Classical Heisenberg spins on the centred rectangular lattice, with J₁, J₂, J₄ and J₅

The infinite centred rectangular lattice consists of the integer points (x, y) with x + y even, with metric R² = x² + 2y². Each site has a classical unit vector S in three dimensions, and H = Σ J Sᵢ·Sⱼ, counting each pair once, with couplings labelled by symmetry class.

class | R² | example | pairs per site
1 | 3 | (0,0) to (1,1) | 2
2 | 4 | (0,0) to (2,0) | 1
4 | 11 | (0,0) to (3,1) | 2
5 | 12 | (0,0) to (2,2) | 2

Bound the ground-state energy per site, E₀, for (J₁, J₂, J₄, J₅) = (−3, 3, −1, 2), (6, 3, 2, 3), (−3, 1, 1, 1) and (5, 3, −4, −5).

Lower bounds given as decimals are rounded down. Gaps come from the printed bounds.

The Luttinger–Tisza method relaxes |S| = 1 on every site to ⟨|S|²⟩ = 1 on average. The energy is then a quadratic form in Fourier modes, so E₀ ≥ min λ(k), where λ is Λ = ½ Σ J e^(ik·r), summed over the separations r. Here k·r = ux + vy.
Λ = 2J₁ cos u cos v + J₂ cos 2u + 2J₄ cos 3u cos v + 2J₅ cos 2u cos 2v

Symmetric points of the zone give:
k₁ = (0°, 0°): 2J₁ + J₂ + 2J₄ + 2J₅
k₂ = (90°, 90°): 2J₅ − J₂
k₃ = (0°, 180°): J₂ + 2J₅ − 2J₁ − 2J₄

For (−3, 3, −1, 2), in terms of each class's mean C = ⟨Sᵢ·Sⱼ⟩, the energy per site is E = −6C₁ + 3C₂ − 2C₄ + 4C₅ ≥ −15. A squared sum of the spins a, b, c, … of a cluster is never negative, and averaging it over the cluster's symmetry images constrains these means. Brackets give the classes of its pairs. Elaborate squares can do better than simple ones, but are listed only where they match the best bound from λ.
On the 4-site cluster a (−1,−1), b (0,0), c (2,0), d (1,1) [ab, bd, cd in class 1; bc in 2; ac in 4; ad in 5], ⟨|b + c − a − d|²⟩ = 4 − 6C₁ + 2C₂ − 2C₄ + 2C₅, so L₁ = 2 − 3C₁ + C₂ − C₄ + C₅ ≥ 0. So E + 7 = 2L₁ + (1 + C₂) + 2(1 + C₅) ≥ 0.
In floating point, λ = −1, 1, 15 at the symmetric points. A numerical search suggests the line k = (q, 0). Along it, with t = cos q, λ = −8t³ + 14t² − 7, which is least at t = 0. The least found is −7, at k = (90°, 0°).
Coplanar spins at azimuth k·r on the site at r, with k = (90°, 0°), all at polar angle 90° (as whenever none is given), have C = (0, −1, 0, −1) and E = −7. So E₀ = −7. Relative to the size of the upper bound, the gaps were 114% (bonds) and 0 (squares). The lower bound used only ⟨|S|²⟩ = 1, so it holds for every mode. The uniform mode has eigenvalue −1, so at magnetization M, E ≥ −7 + 6M², and a field h ≥ 12, which adds −hM, saturates the spins.

For (6, 3, 2, 3), E = 12C₁ + 3C₂ + 4C₄ + 6C₅ ≥ −25.
On the sites of L₁, ⟨|a + b + c + d|²⟩ = 4 + 6C₁ + 2C₂ + 2C₄ + 2C₅, so L₂ = 2 + 3C₁ + C₂ + C₄ + C₅ ≥ 0.
On the sites of L₁, ⟨|2a + b + c + 2d|²⟩ = 10 + 12C₁ + 2C₂ + 4C₄ + 8C₅, so L₃ = 5 + 6C₁ + C₂ + 2C₄ + 4C₅ ≥ 0. So E + 9 = 2L₂ + L₃ ≥ 0.
Here λ = 25, 3, −7 at the symmetric points. A numerical search suggests the line k = (q, 0). Along it, with t = cos q, λ = 16t³ + 18t² − 9, which is least at t = 0. The least found is −9, at k = (90°, 0°).
Coplanar spins with k = (90°, 0°) have C = (0, −1, 0, −1) and E = −9. So E₀ = −9. The gaps were 178% (bonds) and 0 (squares).

For (−3, 1, 1, 1), E = −6C₁ + C₂ + 2C₄ + 2C₅ ≥ −11.
On the straight row a (0,0), b (1,1), c (2,2) [ab, bc in 1; ac in 5], L₄ = ⟨|a − b + c|²⟩ = 3 − 4C₁ + 2C₅ ≥ 0.
On (0,0), (2,0), (1,1) [ac, bc in 1; ab in 2], L₅ = ⟨|a + b − c|²⟩ = 3 − 4C₁ + 2C₂ ≥ 0. So E + 13/2 = L₄ + (1/2)L₅ + 2(1 + C₄) ≥ 0.
Here λ = −1, 1, 7 at the symmetric points. A numerical search suggests the line k = (q, 0). Along it, with t = cos q, λ = 8t³ + 6t² − 12t − 3, which is least at t = 1/2. The least found is −13/2, at k = (60°, 0°).
Coplanar spins with k = (60°, 0°) have C = (1/2, −1/2, −1, −1/2) and E = −13/2. So E₀ = −13/2. The gaps were 69% (bonds) and 0 (squares).

For (5, 3, −4, −5), E = 10C₁ + 3C₂ − 8C₄ − 10C₅ ≥ −31.
On (1,−1), (0,0), (3,1) [ab in 1; bc in 4; ac in 5], L₆ = ⟨|a + b − c|²⟩ = 3 + 2C₁ − 2C₄ − 2C₅ ≥ 0.
On the sites of L₁, L₇ = ⟨|b + c + 2d − a|²⟩ = 7 + 6C₁ + 2C₂ − 2C₄ − 4C₅ ≥ 0.
On the sites of L₁, ⟨|b + c + d − a|²⟩ = 4 + 2C₁ + 2C₂ − 2C₄ − 2C₅, so L₈ = 2 + C₁ + C₂ − C₄ − C₅ ≥ 0. So E + 16 = (5/2)L₆ + (1/2)L₇ + 2L₈ + (1 − C₅) ≥ 0.
Here λ = −5, −13, −9 at the symmetric points. The least found is −13, at k₂. A grid of N steps along each reciprocal period misses at most B(2π/N)²/8, where B sums bounds on Λ's second derivatives in those phases. With B = 96, the grids N = 8, 64, 8192 (refined only where needed, in interval arithmetic) each have the least λ = −13, and so prove E₀ ≥ −20.5, −13.12, −13.0001.
Collinear spins with k = (90°, 90°) have C = (0, −1, 0, 1) and E = −13. So −13.0001 ≤ E₀ ≤ −13. The gaps were 138% (bonds), 23% (squares) and 0.00077% (Luttinger–Tisza, all from the grid and rounding).